Is the ground state in a magnetic field rotationally symmetric?

(a) A particle in the plane has H = −∇² − BL + B²r²/4 + v, with L its angular momentum, B = 3 and v = r⁶ − 8r². Let E(m) be its lowest energy with L = m. Without a field the ground state has m = 0. Prove or refute that it still has.
(b) As in (a), with B = 4.
(c) As in (a), with B = 10.

Bounds are rounded outwards (lower ones down, upper ones up). Differences and percentages come from the rounded numbers as printed.

(a) For ψ = rᵐe^(imθ)f(r) with m ≥ 0, f is a radial function in 2m + 2 dimensions with V = v + B²r²/4 − mB, and E(−m) = E(m) + 2mB.

For m = 1, V = r⁶ − 23r²/4 − 3. Take f = (1 + 4r²)φ with φ = e^(−3r²/2), so that f′/φ = 5r − 12r³. Averaging over the normalized φ², ⟨rⁿ⁺²⟩/⟨rⁿ⟩ = (n + 4)/6, so ⟨r²⟩ = 2/3, ⟨r⁴⟩ = 2/3, ⟨r⁶⟩ = 8/9, ⟨r⁸⟩ = 40/27 and ⟨r¹⁰⟩ = 80/27. Then
  norm = ⟨16r⁴ + 8r² + 1⟩ = 32/3 + 16/3 + 1 = 17
  kinetic = ⟨144r⁶ − 120r⁴ + 25r²⟩ = 128 − 80 + 50/3 = 194/3
  potential = ⟨16r¹⁰ + 8r⁸ − 91r⁶ − 94r⁴ − 119r²/4 − 3⟩ = 1280/27 + 320/27 − 728/9 − 188/3 − 119/6 − 3 = −5785/54
and E(1) ≤ (194/3 − 5785/54)/17 = −2293/918 < −2.49.

For m = 0, V = r⁶ − 23r²/4. For real W(r), integrating ‖ψ′ + Wψ‖² by parts gives H = A†A + U, with A = d/dr + W and U = V + div W − W², where div W = W′ + W/r (it is enough to treat ψ that vanish near r = 0). As A†A ≥ 0, E(0) ≥ inf U, and a number lies under U if the difference can be written with no negative term. With W = br³ + ar, U = (1 − b²)r⁶ − 2abr⁴ + (−a² + 4b − 23/4)r² + 2a, and inf U is largest near a = −0.392 and b = 1.00. For W = r³ − r/2,
  div W = 4r² − 1 and W² = r⁶ − r⁴ + r²/4
  U = r⁴ − 2r² − 1
  U + 2 = r⁴ − 2r² + 1 = (r² − 1)² ≥ 0
so E(0) ≥ −2.

So the claim is false. Uncertified, the levels for m = 0 to 3 are −1.541, −2.689, −2.575 and −1.532. The proved E(0) − E(1) ≥ −2 + 2.49 = 0.49 is 43% of the numerical difference.

(b) For m = 2, V = r⁶ − 4r² − 8. The state f = e^(−ar²/2) has ⟨rⁿ⁺²⟩/⟨rⁿ⟩ = (n + 6)/(2a), and kinetic energy 3a. So ⟨H⟩ = 3a + 60/a³ − 12/a − 8, which has a minimum near a = 2.45, and a = 5/2 gives E(2) ≤ 15/2 + 96/25 − 24/5 − 8 = −73/50 = −1.46.

For m = 0, V = r⁶ − 4r². With W = ar³, U = (1 − a²)r⁶ + (4a − 4)r², and inf U is largest near a = 1.00. For W = r³,
  div W = 4r² and W² = r⁶
  U = 0
so E(0) ≥ 0.

So the claim is false. Uncertified, the levels for m = 0 to 4 are 0.000, −1.641, −2.129, −1.746 and −0.636. The proved E(0) − E(2) ≥ 1.46 is 69% of the numerical difference.

(c) For m = 5, V = r⁶ + 17r² − 50. The state f = e^(−ar²/2) has ⟨rⁿ⁺²⟩/⟨rⁿ⟩ = (n + 12)/(2a), and kinetic energy 6a. So ⟨H⟩ = 6a + 336/a³ + 102/a − 50, which has a minimum near a = 4.90, and a = 5 gives E(5) ≤ 30 + 336/125 + 102/5 − 50 = 386/125 < 3.09.

For m = 0, V = r⁶ + 17r². With W = ar, U = r⁶ + (17 − a²)r² + 2a, and inf U is largest near a = 4.14. For W = 25r/6,
  div W = 25/3 and W² = 625r²/36
  U = r⁶ − 13r²/36 + 25/3
  U − 1187/144 = r⁶ − 13r²/36 + 13/144 = (r² − 1/3)²(r² + 23/36) + (1/36)(r² − 5/6)² ≥ 0
so E(0) ≥ 1187/144 > 8.24.

So the claim is false. Uncertified, the levels for m = 0 to 5 are 8.327, 6.801, 5.475, 4.384, 3.554 and 2.999. The proved E(0) − E(5) ≥ 8.24 − 3.09 = 5.15 is 97% of the numerical difference.